A sum of squares for a cluster–Ising model on a graph of five sites and six bonds

Each site has a spin ½ with Pauli matrices X, Y, Z, and a string is a product of these. Enclose the lowest eigenvalue E₀ of
  (a) H = −3X₁Z₂Z₃ − Z₁X₂Z₃Z₄ − Z₁Z₂X₃Z₄ − 3Z₂Z₃X₄Z₅ − Z₄X₅ + 3X₁X₂ + 3X₁X₃ − 2X₂X₃ + 3X₂X₄ + 3X₃X₄ − 2X₄X₅
  (b) H = −2X₁Z₂Z₃ − Z₁X₂Z₃Z₄ − Z₁Z₂X₃Z₄ − 2Z₂Z₃X₄Z₅ − 2Z₄X₅ + 4Z₁Z₂ + 4Z₁Z₃ + 2Z₂Z₃ + 2Z₂Z₄ + 2Z₃Z₄ + Z₄Z₅

Bounds are rounded outwards (lower ones down, upper ones up). Unless stated otherwise, percentages come from the rounded numbers as printed.

(a) Giving each term its own lowest eigenvalue, E₀ ≥ −25. The aim is to write the energy as a constant plus squares A†A, whose means cannot be negative. H is unchanged by the site permutation (2 3). Average the ground state over the group that this generates, and write ≃ between operators that then have equal means. Then H ≃ −3X₁Z₂Z₃ − 2Z₁Z₂X₃Z₄ − 3Z₂Z₃X₄Z₅ − Z₄X₅ + 6X₁X₂ − 2X₂X₃ + 6X₂X₄ − 2X₄X₅. In A†A, two strings with real coefficients leave a cross term only if they commute, and a relative factor i reverses that. Take
  A₁ = 9 − 2X₁Z₂Z₃ − Z₁Z₂X₃Z₄ − 2Z₂Z₃X₄Z₅ + 4X₁X₃ + 4X₃X₄
    A₁² = 122 − 36X₁Z₂Z₃ − 18Z₁Z₂X₃Z₄ − 36Z₂Z₃X₄Z₅ + 72X₁X₃ + 72X₃X₄ + 4Y₁Y₃Z₄ + 8X₁X₄Z₅ + 4Z₁Y₃Y₄Z₅ + 32X₁X₄ ≃ 122 − 36X₁Z₂Z₃ − 18Z₁Z₂X₃Z₄ − 36Z₂Z₃X₄Z₅ + 72X₁X₂ + 72X₂X₄ + 4Y₁Y₂Z₄ + 8X₁X₄Z₅ + 4Z₁Y₂Y₄Z₅ + 32X₁X₄
  A₂ = 6Z₅ − 6iX₄Y₅ + iZ₁Z₃Y₄ − 6iY₂Z₃Z₅ + 6iZ₂Y₃Z₅ − 2X₁X₄
    A₂†A₂ = 149 − 72X₄X₅ − 24X₁X₄Z₅ − 12Z₁Y₂Y₄Z₅ − 72X₂X₃
  A₃ = 2X₁X₃ − 2X₃X₄ − iX₃Y₄X₅
    A₃†A₃ = 9 − 8X₁X₄ − 4Z₄X₅
Let W = 3A₁² + A₂†A₂ + 9A₃†A₃, and compare it with the energy term by term:
operator | coefficient in W | in 36H
X₁Z₂Z₃ | 3·(−36) = −108 | −108
Z₁Z₂X₃Z₄ | 3·(−18) = −54 | −72
Z₂Z₃X₄Z₅ | 3·(−36) = −108 | −108
Z₄X₅ | 9·(−4) = −36 | −36
X₁X₂ | 3·72 = 216 | 216
X₂X₃ | −72 | −72
X₂X₄ | 3·72 = 216 | 216
X₄X₅ | −72 | −72
Y₁Y₂Z₄ | 3·4 = 12 | 0
X₁X₄Z₅ | 3·8 − 24 = 0 | 0
Z₁Y₂Y₄Z₅ | 3·4 − 12 = 0 | 0
X₁X₄ | 3·32 + 9·(−8) = 24 | 0
1 | 3·122 + 149 + 9·9 = 596 | 0
So 36H ≃ W − 596 − 18Z₁Z₂X₃Z₄ − 12Y₁Y₂Z₄ − 24X₁X₄. As ⟨W⟩ ≥ 0 and no string's mean exceeds 1 in size, E₀ ≥ (−596 − 18 − 12 − 24)/36 = −325/18 ≥ −18.0556.

For an upper bound, start from the uniform mixture with X₁X₂ = X₁X₃ = X₂X₄ = −1, X₄X₅ = 1. With c = cos θ and s = sin θ, U = exp(iθG/2) has U†PU = cP + i·sPG if P anticommutes with G. Apply U in turn for
  G = Z₂Y₃, c₁ = 24/25, s₁ = −7/25
  G = Z₂Z₃Y₅, c₂ = 40/41, s₂ = 9/41
Only products of the fixed strings have nonzero means in the starting state, so ⟨X₁Z₂Z₃⟩ = −s₁ = 7/25, ⟨Z₁X₂Z₃Z₄⟩ = ⟨Z₁Z₂X₃Z₄⟩ = ⟨Z₄X₅⟩ = 0, ⟨Z₂Z₃X₄Z₅⟩ = s₂ = 9/41, ⟨X₁X₂⟩ = ⟨X₁X₃⟩ = ⟨X₂X₄⟩ = ⟨X₃X₄⟩ = −c₁c₂ = −192/205, ⟨X₂X₃⟩ = 1, ⟨X₄X₅⟩ = c₂ = 40/41. This gives ⟨H⟩ = −3·(7/25) − 3·(9/41) + 3·(−192/205) + 3·(−192/205) − 2 + 3·(−192/205) + 3·(−192/205) − 2·(40/41) ≤ −16.6887.

Hence −18.0556 ≤ E₀ ≤ −16.6887, a gap of 8.2% of the trial energy's depth below the spectrum's mean (at 0). Numerically (uncertified) E₀ ≈ −17.0374, so the lower bound has 74% of the slack. Of the unrounded lower bound's slack in the ground state, in shares rounded to add up, the squares in turn hold 7%, 13%, 12%, and the leftover terms 68%.

(b) Term by term, E₀ ≥ −23. Average as before. Then H ≃ −2X₁Z₂Z₃ − 2Z₁Z₂X₃Z₄ − 2Z₂Z₃X₄Z₅ − 2Z₄X₅ + 8Z₁Z₂ + 2Z₂Z₃ + 4Z₂Z₄ + Z₄Z₅. Take
  A₁ = 2 − 2Z₄X₅ + Z₄Z₅
    A₁² = 9 − 8Z₄X₅ + 4Z₄Z₅
  A₂ = 9 − 4Z₂Z₃X₄Z₅ + 2Z₂Z₄ + 6Z₃Z₄
    A₂² = 137 − 72Z₂Z₃X₄Z₅ + 36Z₂Z₄ + 108Z₃Z₄ + 24Z₂Z₃ ≃ 137 − 72Z₂Z₃X₄Z₅ + 144Z₂Z₄ + 24Z₂Z₃
  A₃ = 9 − 2X₁Z₂Z₃ − 2Z₁Z₂X₃Z₄ + 2Z₁Z₂ + 6Z₁Z₃
    A₃² = 129 − 36X₁Z₂Z₃ − 36Z₁Z₂X₃Z₄ + 36Z₁Z₂ + 108Z₁Z₃ + 8Y₁Y₃Z₄ − 8X₃Z₄ + 24Z₂Z₃ ≃ 129 − 36X₁Z₂Z₃ − 36Z₁Z₂X₃Z₄ + 144Z₁Z₂ + 8Y₁Y₂Z₄ − 8X₂Z₄ + 24Z₂Z₃
Let W = 9A₁² + A₂² + 2A₃²:
operator | in W | in 36H
X₁Z₂Z₃ | 2·(−36) = −72 | −72
Z₁Z₂X₃Z₄ | 2·(−36) = −72 | −72
Z₂Z₃X₄Z₅ | −72 | −72
Z₄X₅ | 9·(−8) = −72 | −72
Z₁Z₂ | 2·144 = 288 | 288
Z₂Z₃ | 24 + 2·24 = 72 | 72
Z₂Z₄ | 144 | 144
Z₄Z₅ | 9·4 = 36 | 36
Y₁Y₂Z₄ | 2·8 = 16 | 0
X₂Z₄ | 2·(−8) = −16 | 0
1 | 9·9 + 137 + 2·129 = 476 | 0
So 36H ≃ W − 476 − 16Y₁Y₂Z₄ + 16X₂Z₄. Thus E₀ ≥ (−476 − 16 − 16)/36 = −127/9 ≥ −14.1112.

For an upper bound, take these blocks side by side (unnormalized, with Z = 1 on ↑):
  |↑↑↓⟩ + |↑↓↑⟩ − 7|↑↓↓⟩ − |↓↓↓⟩ on sites 1, 2 and 3, with ⟨Z₂⟩ = ⟨Z₃⟩ = −25/26, ⟨Z₁Z₂⟩ = ⟨Z₁Z₃⟩ = −12/13, ⟨Z₂Z₃⟩ = 12/13, ⟨X₁Z₂Z₃⟩ = ⟨Z₁X₂Z₃⟩ = ⟨Z₁Z₂X₃⟩ = 7/26
  4|↑↑⟩ + 6|↑↓⟩ + |↓↑⟩ − |↓↓⟩ on sites 4 and 5, with ⟨Z₄⟩ = ⟨Z₄X₅⟩ = 25/27, ⟨X₄Z₅⟩ = 10/27, ⟨Z₄Z₅⟩ = −10/27
A term's mean is the product of its parts' means in the blocks. This gives ⟨H⟩ = −2·(7/26) − (7/26)·(25/27) − (7/26)·(25/27) − 2·(12/13)·(10/27) − 2·(25/27) + 4·(−12/13) + 4·(−12/13) + 2·(12/13) + 2·(−25/26)·(25/27) + 2·(−25/26)·(25/27) − 10/27 = −1526/117 ≤ −13.0427.

Hence −14.1112 ≤ E₀ ≤ −13.0427, a gap of 8.2% of the trial energy's depth below the spectrum's mean (at 0). Numerically E₀ ≈ −13.3053, so the lower bound has 75% of the slack. The squares hold 4%, 13%, 5%, and the leftover terms 78%.